An off-centre donor in a parabolic dot

The confinement has ω_x = 2, ω_y = 2 and ω_z = 4. In effective atomic units and without spin, H = ½p² + 2(x − 1)² + 2y² + 8z² − 1/r. Enclose E, the lowest level with even parity under y → −y and odd parity under z → −z, in the 3D continuum.

Bounds, including intermediate ones, are rounded outwards (lower ones down, upper ones up). Gaps and percentages come from the printed numbers.

Expanded, H = H₀ − 1/r with H₀ = ½p² + 2ρ² + 8z² − 4x + 2, where ρ² = x² + y². Its normal modes have Ω = 2 along x; Ω = 2 along y; Ω = 4 along z, with one quantum of 4 for the odd parity. So its spectrum in the sector starts at E₀ = 8.

Dropping the harmonic terms leaves the Coulomb level n = 2, so E ≥ −1/8. Giving 0.08p² to the attraction puts its level n = 2 at −0.125/0.16. Then H₀ − 0.08p² starts at 8·√0.84 ≥ 7.3321. Together, E ≥ 6.5508. From above, the trial function r e^(−λr) with nℓ, abs(m) = 2p, 0 has ⟨H⟩ = 0.5λ² − 0.5λ + 2 + 42/λ², and λ = 3.2 gives E ≤ 9.6216.

To prove E ≥ ε, show that H − ε has no negative eigenvalue. For a share t of the kinetic energy, write H − ε = [t(p² + λ²)/2 − 1/r] + W. The bracket is diagonal in the Sturmians, which are Coulomb functions with the common exponent λ and ⟨1/r⟩ = 1. Its entries are tλn − 1, with n = radial nodes + ℓ + 1, so only the first few are negative. If W ≥ 0, then W ≥ WP(PWP)⁻¹PW for any projector P (Aronszajn), and with P on a few Sturmians that leaves a finite matrix. For one function φ, with w = ⟨s, Wφ⟩ on each Sturmian s, the determinant changes sign, so that one negative eigenvalue is lifted, if ⟨φ, Wφ⟩ + Σw²/(tλn − 1) < 0. Sturmians left out of a table have w = 0.

Take t = 0.112, λ = 3.5 and ε = 6.85. Then H₀ − 0.056p² starts at 8·√0.888 ≥ 7.5387. That is at least ε + tλ²/2 = 7.536, so W ≥ 0. For the single Sturmian φ with nℓ, abs(m) = 2p, 0,
  Wφ = [6.216/r − 10.975 + 2ρ² + 8z² − 4x]φ.
The table has each operator's element between s and φ at λ = 1. By scaling, w is their sum with the weights −10.975/3.5 ≈ −3.1357, 2/3.5³ ≈ 0.046647, 8/3.5³ ≈ 0.18659 and −4/3.5² ≈ −0.32653, plus 6.216 for s = φ.
s (nℓ, abs(m)) | overlap | ρ² | z² | x | w | tλn − 1 | w²/(tλn − 1)
2p, 0 | 2 | 6 | 9 | 0 | 1.904 | −0.216 | −16.78
3p, 0 | −1 | −9 | −27/2 | 0 | 0.1969 | 0.176 | 0.2203
3d, 1 | 0 | 0 | 0 | −3 | 0.9796 | 0.176 | 5.452
4p, 0 | 0 | 9√10/5 | 27√10/10 | 0 | 1.859 | 0.568 | 6.084
4d, 1 | 0 | 0 | 0 | √6/2 | −0.3999 | 0.568 | 0.2815
4f, 0 | 0 | −12√10/5 | 12√10/5 | 0 | 1.062 | 0.568 | 1.986
5p, 0 | 0 | −3√5/5 | −9√5/10 | 0 | −0.4381 | 0.96 | 0.1999
5f, 0 | 0 | 6√5/5 | −6√5/5 | 0 | −0.3755 | 0.96 | 0.1469
The last column and ⟨φ, Wφ⟩ = 1.904 add up to −0.51 < 0. That lifts the bracket's only negative entry, so E ≥ 6.85.

Now P takes all Sturmians with n ≤ N. The upper bound is Rayleigh–Ritz's in the same shells, with its own λ, and both are checked in interval arithmetic.
N | functions | λ | t | lower | upper | gap/binding | seconds, given λ
2 | 1 | 3.5 | 0.112 | 6.85 | 9.7 | 3.1 | 0.02
3 | 3 | 5 | 0.065 | 6.92 | 8.7 | 1.9 | 0.01
4 | 7 | 4 | 0.083 | 6.996 | 7.89 | 0.98 | 0.02
6 | 22 | 5 | 0.0567 | 7.059 | 7.30 | 0.26 | 0.02
8 | 50 | 5 | 0.0556 | 7.0788 | 7.122 | 0.047 | 0.04
11 | 125 | 6 | 0.0416 | 7.08303 | 7.0854 | 0.0026 | 0.1
15 | 308 | 8 | 0.02545 | 7.08314 | 7.083309 | 1.8e-4 | 1
18 | 525 | 8 | 0.02544 | 7.083262 | 7.083285 | 2.5e-5 | 5
The binding energy obeys 0.916715 ≤ E₀ − E ≤ 0.916738, and relative gaps use its lower end. The earlier lower bounds fall short of the best upper one by 786% (free atom), 58% (shared kinetic energy) and 25% (one-function projection). For a host like CdTe (mass 0.1, permittivity 10) the energy unit is 27.2 meV, so this level lies about 24.9 meV below E₀.

Keeping only the lowest angular momenta, at N = 15 and the same λ, with t searched afresh:
max ℓ | its weight in ψ at N = 18 (uncertified) | lower | upper
1 | 0.4061 | 6.48 | 9.0
2 | 0.2968 | 6.84 | 8.3
3 | 0.1730 | 7.009 | 7.68
4 | 0.0766 | 7.052 | 7.39
5 | 0.0307 | 7.072 | 7.23

The best Ritz function's moments (uncertified), with the first trial's in brackets, are ⟨1/r⟩ ≈ 0.973 (1.60), ⟨x²⟩ ≈ 0.979 (0.146), ⟨y²⟩ ≈ 0.230 (0.146), ⟨z²⟩ ≈ 0.365 (0.439) and ⟨x⟩ ≈ 0.850 (0).

Other levels, bounded the same way:
sector | level | lower | upper | level − E ≥ | ≤
even in y, even in z | 1 | 2.82402 | 2.82406 | −4.25927 | −4.25920
odd in y, even in z | 1 | 5.16481 | 5.16484 | −1.91848 | −1.91842
odd in y, odd in z | 1 | 9.24875 | 9.24886 | 2.16546 | 2.16560

Varying a factor on the confining frequencies:
factor | E₀ | binding at least | at most
0.3 | 2.4 | 0.67534 | 0.67535
0.7 | 5.6 | 0.86029 | 0.86032
1 | 8 | 0.91671 | 0.91674
1.4 | 11.2 | 0.95195 | 0.95219